A moment hierarchy for spins 2 on a snub dodecahedron

All 60 sites have spin s = 2. H = Σ J Sᵢ·Sⱼ over 150 bonds:
J = 1 on the path 1–2–…–60, 1–3, 1–12, 1–13, 1–60, 2–4, 2–59, 2–60, 3–5, 3–6, 4–38, 4–39, 5–7, 5–38, 6–8, 6–9, 7–33, 7–35, 8–10, 8–33, 9–11, 9–12, 10–20, 10–31, 11–14, 11–20, 12–14, 13–15, 13–60, 14–16, 15–17, 15–49, 16–18, 16–19, 17–48, 17–49, 18–22, 18–23, 19–21, 19–22, 20–31, 21–30, 21–31, 22–24, 23–25, 23–47, 24–26, 24–27, 25–46, 25–47, 26–28, 26–43, 27–29, 27–30, 28–42, 28–43, 29–32, 29–34, 30–32, 32–34, 33–35, 34–36, 35–37, 36–41, 36–42, 37–40, 37–41, 38–40, 39–54, 39–56, 40–54, 41–44, 42–44, 43–45, 44–53, 45–52, 45–53, 46–51, 46–52, 47–51, 48–50, 48–51, 49–58, 50–57, 50–58, 52–55, 53–55, 54–56, 55–57, 56–59, 57–59, 58–60
It has 8.7×10⁴¹ states and 60 site symmetries. Enclose its ground-state energy E₀.

Bounds are rounded outwards (lower ones down, upper ones up), and μ is rounded up. Gaps and percentages come from the printed bounds.

Luttinger–Tisza. The matrix J has det(x − J) = (x + 1)⁶(x − 5)(x⁴ − 8x² − 2x + 10)⁴(x⁴ − 2x³ − 13x² + 4x + 19)³(x⁵ + x⁴ − 11x³ − 19x² − x + 1)⁵. Its lowest eigenvalue is about −2.5581 (3-fold), so J + μ ⪰ 0 for μ = 2.559. Then H + ½Σ μSᵢ² is a sum of squares, and E₀ ≥ −½Σ μ s(s+1) = −½(60×2.559×6) ≥ −460.62. With s² instead, unentangled states have ⟨H⟩ ≥ −307.08.

Or split H into solvable pieces and their symmetry images, and add up the minima. S(A) sums the spins on the sites A:
  0.25 S₁·S(3,12) ≥ −0.25×2×(4 + 1) = −2.5 [60 images]
  0.25 S(1,2,3)² ≥ 0 [60 images]
  0.25 S(1,2,60)² ≥ 0 [20 images]
Pairs in several pieces get their full J: 2×0.5 = 1 on 1–2, 1–13; 0.5 + 2×0.25 = 1 on 1–3 (and pairs equivalent by symmetry). Subtract the squares' s(s+1) terms, 60×6 = 360. So E₀ ≥ −60×2.5 − 360 = −510.

Matrix-product states of spin 0 keeping 10, 30, 100 and 300 multiplets (570 s) certify E₀ ≤ −294.38, −311.43, −330.92 and −339.42. From below, minimize ⟨H⟩ over moments that obey ⟨O†O⟩ ≥ 0 for O in a growing span of operators, and two commutator conditions that any ground state meets. Quadratics are Sᵢ·Sⱼ, Sᵢ×Sⱼ and the symmetric traceless tensors SᵢᵃSⱼᵇ (also with i = j). Gaps are relative to the best trial energy, −339.42:
  the identity and the 60 spins, which is Luttinger–Tisza with the best μ (37 moments, <0.1 s): E₀ ≥ −460.47, gap 36%
  + quadratics on the 150 bonds (804 moments, 2 s): E₀ ≥ −367.79, gap 8.4%
  + ⟨[H, Sᵢ·Sⱼ×Sₖ]⟩ = 0 on connected sites, where it needs no new moments (804 moments, 1 s): no gain at this precision
  + ⟨[O†, [H, O]]⟩ ≥ 0 on bonds (807 moments, 2 s): no gain at this precision
So −6.130 ≤ E₀/60 ≤ −5.657. Entanglement gains at least −307.08 + 339.42 = 32.34, and the enclosure's width, 28.37, is 88% of that.

The quadratics gain 92.68 in reaching −367.79. That bound falls to −392.71 (27% of the gain lost) without Sᵢ·Sⱼ, falls to −460.47 (100% of the gain lost) without Sᵢ×Sⱼ and barely changes without the tensors.

Uncertified mean ⟨Sᵢ·Sⱼ⟩ in the last relaxation (trial state in brackets), for 510 of the 1770 pairs:
  distance 1: −2.18 (−2.14) on 60 pairs like 1–2, −3.42 (−3.08) on 60 pairs like 1–3, −1.04 (−0.87) on 30 pairs like 1–13
  distance 2: 3.13 (2.66) on 30 pairs like 1–4, 0.84 (0.79) on 60 pairs like 1–5, 1.47 (1.22) on 60 pairs like 1–6, 0.29 (0.14) on 60 pairs like 1–11
  distance 3: −0.47 (−0.38) on 60 pairs like 1–7
  distance 4: −1.15 (−1.41) on 30 pairs like 1–18
  distance 5: −1.13 (−1.00) on 60 pairs like 1–22
The pieces' gap of 50% arises as the trial state's unrounded correlations give 0.25 S₁·S(3,12) ≈ −1.54 against −2.5, 0.25 S(1,2,3)² ≈ 1.5 against 0 and 0.25 S(1,2,60)² ≈ 1.3 against 0.

With ⟨H⟩ at most the trial energy, quadratics and commutators certify that in any ground state ⟨Sᵢ·Sⱼ⟩, averaged over the 30 pairs like 1–13, is in [−3.4, 1.25], which leaves its sign open. Likewise S(S+1) ≤ 1110.3, so the total spin is at most 32.